A trapped particle with a non-parabolic dispersion

(a) A particle on the line has the energy K + 4x², with ħ = 1 and K = 16|p|³ − 8p² − 4|p|, where p is its momentum. Enclose its lowest level among odd states, written 4E₀.
(b) As in (a), with K = 16|p|³ − 8p² − 16|p|.
(c) As in (a), with K = 16|p|³ − 8p² − 36|p|.

Bounds are rounded outwards (lower ones down, upper ones up). Gaps and percentages come from the rounded numbers as printed.

(a) In momentum space the trap acts as the kinetic energy and K as the potential. Renaming p as x and dividing by 4 gives H = −d²/dx² + V. Here V = 4|x|³ − 2x² − |x|. Writing ψ = xf(|x|) makes f a radial function in 3 dimensions, with ∇²f = f″ + 2f′/x and weight x². Below, x stands for |x|.

For real W(x), integrating ‖f′ + Wf‖² by parts gives H = A†A + U, with A = d/dx + W and U = V + div W − W², where div W = W′ + 2W/x (it is enough to treat f that vanish near x = 0). As A†A ≥ 0, E₀ ≥ inf U, and a number lies under U if the difference can be written with no negative term.

With W = ax, U = 4x³ − (a² + 2)x² − x + 3a, and inf U is largest near a = 1.74. For W = 5x/3,
  div W = 5 and W² = 25x²/9
  U = 4x³ − 43x²/9 − x + 5
  U − 25/8 = 4x³ − 43x²/9 − x + 15/8 = (x − 7/8)²(4x + 15/8) + (25/72)(x − 9/8)² ≥ 0
so E₀ ≥ 25/8 = 3.125.

With W = kx + b + a/x, U = 4x³ − (k² + 2)x² − (2bk + 1)x − 2ak − b² + 3k + (2b − 2ab)/x + (a − a²)/x², and inf U is largest near a = 0.189, b = −0.756 and k = 2.41. For W = 7x/3 − 2/3 + 1/(6x),
  div W = 7 − 4/(3x) + 1/(6x²) and W² = 49x²/9 − 28x/9 + 11/9 − 2/(9x) + 1/(36x²)
  U = 4x³ − 67x²/9 + 19x/9 + 52/9 − 10/(9x) + 5/(36x²)
  x²(U − 31/9) = 4x⁵ − 67x⁴/9 + 19x³/9 + 7x²/3 − 10x/9 + 5/36 = (x − 1)²[(x − 1/4)²(4x + 20/9) + 11x²/36 + x/36] + x⁴/36 ≥ 0
so E₀ ≥ 31/9 > 3.444.

Upper bound. The mean energy of any trial state is at least E₀. The state f = e^(−a²x²/2) has ⟨xⁿ⁺²⟩/⟨xⁿ⟩ = (n + 3)/(2a²) and ⟨x⟩ = 2/(√π·a), and kinetic energy 3a²/2. So ⟨H⟩ = 3a²/2 + 16/(√π·a³) − 3/a² − 2/(√π·a), which has a minimum near a = 1.40, and a = 7/5 gives E₀ ≤ 147/50 + 2000/(343√π) − 75/49 − 10/(7√π) < 3.894.

So 3.444 ≤ E₀ ≤ 3.894, a gap of 10% of the height above the bottom of the well (4.34). Numerically (uncertified) E₀ ≈ 3.8437. On the same scale the lower bounds 3.125 and 3.444 miss it by 17% and 9.2%, and the upper by 1.2%.

(b) Here V = 4|x|³ − 2x² − 4|x|.

With W = ax, U = 4x³ − (a² + 2)x² − 4x + 3a, and inf U is largest near a = 1.46. For W = 3x/2,
  div W = 9/2 and W² = 9x²/4
  U = 4x³ − 17x²/4 − 4x + 9/2
  U − 1/5 = 4x³ − 17x²/4 − 4x + 43/10 = (x − 1)²(4x + 5/2) + (5/4)(x − 6/5)² ≥ 0
so E₀ ≥ 1/5 = 0.2.

With W = kx + b + a/x, U = 4x³ − (k² + 2)x² − (2bk + 4)x − 2ak − b² + 3k + (2b − 2ab)/x + (a − a²)/x², and inf U is largest near a = 0.341, b = −1.32 and k = 2.49. For W = 12x/5 − 6/5 + 3/(10x),
  div W = 36/5 − 12/(5x) + 3/(10x²) and W² = 144x²/25 − 144x/25 + 72/25 − 18/(25x) + 9/(100x²)
  U = 4x³ − 194x²/25 + 44x/25 + 108/25 − 42/(25x) + 21/(100x²)
  x²(U − 41/50) = 4x⁵ − 194x⁴/25 + 44x³/25 + 7x²/2 − 42x/25 + 21/100 = (x − 1/4)²[(x − 13/12)²(4x + 143/75) + (x − 29/30)² + 101/60480] + (121/100800)(x − 137/44)² ≥ 0
so E₀ ≥ 41/50 = 0.82.

Upper bound. The state f = e^(−a²x²/2) has ⟨xⁿ⁺²⟩/⟨xⁿ⟩ = (n + 3)/(2a²) and ⟨x⟩ = 2/(√π·a), and kinetic energy 3a²/2. So ⟨H⟩ = 3a²/2 + 16/(√π·a³) − 3/a² − 8/(√π·a), which has a minimum near a = 1.31, and a = 4/3 gives E₀ ≤ 8/3 + 27/(4√π) − 27/16 − 6/√π = 47/48 + 3/(4√π) < 1.41.

So 0.82 ≤ E₀ ≤ 1.41, a gap of 16% of the height above the bottom of the well (3.72). Numerically (uncertified) E₀ ≈ 1.279. On the same scale the lower bounds 0.20 and 0.82 miss it by 29% and 12%, and the upper by 3.5%.

(c) Here V = 4|x|³ − 2x² − 9|x|.

With W = ax, U = 4x³ − (a² + 2)x² − 9x + 3a, and inf U is largest near a = 1.09. For W = x,
  div W = 3 and W² = x²
  U = 4x³ − 3x² − 9x + 3
  U + 21/4 = 4x³ − 3x² − 9x + 33/4 = 4x(x − 9/8)² + 6(x − 75/64)² + 21/2048 ≥ 0
so E₀ ≥ −21/4 = −5.25.

With W = kx + b + a/x, U = 4x³ − (k² + 2)x² − (2bk + 9)x − 2ak − b² + 3k + (2b − 2ab)/x + (a − a²)/x², and inf U is largest near a = 0.710, b = −2.57 and k = 2.81. For W = 29x/10 − 13/5 + 7/(10x),
  div W = 87/10 − 26/(5x) + 7/(10x²) and W² = 841x²/100 − 377x/25 + 541/50 − 91/(25x) + 49/(100x²)
  U = 4x³ − 1041x²/100 + 152x/25 − 53/25 − 39/(25x) + 21/(100x²)
  x²(U + 103/25) = 4x⁵ − 1041x⁴/100 + 152x³/25 + 2x² − 39x/25 + 21/100 = (x − 1/4)²[(x − 13/10)²(4x + 5341/2704) + 999x²/67600 + 3x/5200] + 3x/400 + 7/5120 ≥ 0
so E₀ ≥ −103/25 = −4.12.

Upper bound. The state f = e^(−a²x²/2) has ⟨xⁿ⁺²⟩/⟨xⁿ⟩ = (n + 3)/(2a²) and ⟨x⟩ = 2/(√π·a), and kinetic energy 3a²/2. So ⟨H⟩ = 3a²/2 + 16/(√π·a³) − 3/a² − 18/(√π·a), which has a minimum near a = 1.16, and a = 5/4 gives E₀ ≤ 75/32 + 1024/(125√π) − 48/25 − 72/(5√π) < −3.07.

So −4.12 ≤ E₀ ≤ −3.07, a gap of 30% of the height above the bottom of the well (3.48). Numerically (uncertified) E₀ ≈ −3.548. On the same scale the lower bounds −5.25 and −4.12 miss it by 49% and 16%, and the upper by 14%.